Sums of squares for a spin-½ chain with XYY and ZYY terms

Each site n ∈ ℤ has a spin ½, with Pauli matrices Xₙ, Yₙ, Zₙ, and

H = Σₙ [−XₙYₙ₊₁Yₙ₊₂ − 0.25 ZₙYₙ₊₁Yₙ₊₂].

Bound the ground-state energy per site, e, by writing H as a constant plus squares.

Bounds are rounded outwards (lower ones down, upper ones up), but values after ≈ are rounded to the nearest. Gaps come from the printed numbers, unless stated otherwise.

Term by term, e ≥ −1.25. Anticommuting terms do better, with a term shared among its translates where that helps: (−(1/3)X₁Y₂Y₃ − (1/12)Z₁Y₂Y₃ − (1/3)X₂Y₃Y₄ − (1/12)Z₂Y₃Y₄ − (1/3)X₃Y₄Y₅ − (1/12)Z₃Y₄Y₅)² = 17/48, so e ≥ −√(17/48) ≥ −0.5952.

A square A†A has a nonnegative mean, and a Pauli string's lies in [−1, 1]. Write ≃ for equality once summed over translates.
A = 7 − 4X₁Y₂Y₃ − Z₁Y₂Y₃ − 4X₂Y₃Y₄ − Z₂Y₃Y₄ − 4X₃Y₄Y₅ − Z₃Y₄Y₅ has A†A = 100 − 56X₁Y₂Y₃ − 14Z₁Y₂Y₃ − 56X₂Y₃Y₄ − 14Z₂Y₃Y₄ − 56X₃Y₄Y₅ − 14Z₃Y₄Y₅ ≃ 100 − 168X₁Y₂Y₃ − 42Z₁Y₂Y₃.
The summand of H is then ≃ (1/168) A†A − 25/42, so e ≥ −25/42 ≈ −0.5952. That does no better than the anticommuting sets.

Matrix-product states of bond dimension χ give e ≤ −0.498 (χ = 2), −0.512 (χ = 4) and −0.515 (χ = 8 to 32). The best product state found has −0.397, which puts the correlation energy at about 0.118. Gaps to −0.515 below are fractions of that.

A semidefinite program finds the best squares built from all strings, of limited length, in a window of sites, with leftover terms of H bounded by their size:

most factors | most sites spanned | window | strings | e ≥ | gap | time
1 | 1 | 4 | 13 | −1.25 | 623% | 0.02 s
1 | 1 | 12 | 37 | −1.25 | 623% | 0.03 s
2 | 2 | 4 | 40 | −0.729 | 181% | 0.03 s
2 | 2 | 10 | 112 | −0.729 | 181% | 0.3 s
2 | 3 | 6 | 100 | −0.638 | 104% | 0.2 s
3 | 3 | 4 | 112 | −0.729 | 181% | 0.2 s
3 | 3 | 6 | 208 | −0.5952 | 68% | 2 s
2 | 3 | 10 | 184 | −0.638 | 104% | 2 s

So −0.5952 ≤ e ≤ −0.515. The row (2, 3, 6) falls from −0.638 to −0.729 when the squares may not use Yₙ anywhere, −0.725 without XₙYₙ₊₂, −0.722 without XₙYₙ₊₁, −0.70901 without XₙZₙ₊₁, −0.645 without ZₙYₙ₊₂, −0.644 without ZₙZₙ₊₁ and −0.641 without ZₙYₙ₊₁. Dropping XₙXₙ₊₁ alone widens its unrounded gap by under 2%. Other strings, which it uses no more than these, were not tested.

uncertified mean | best row's optimum | trial state
XₙYₙ₊₁Yₙ₊₂ | 0.560 | 0.485
ZₙYₙ₊₁Yₙ₊₂ | 0.140 | 0.121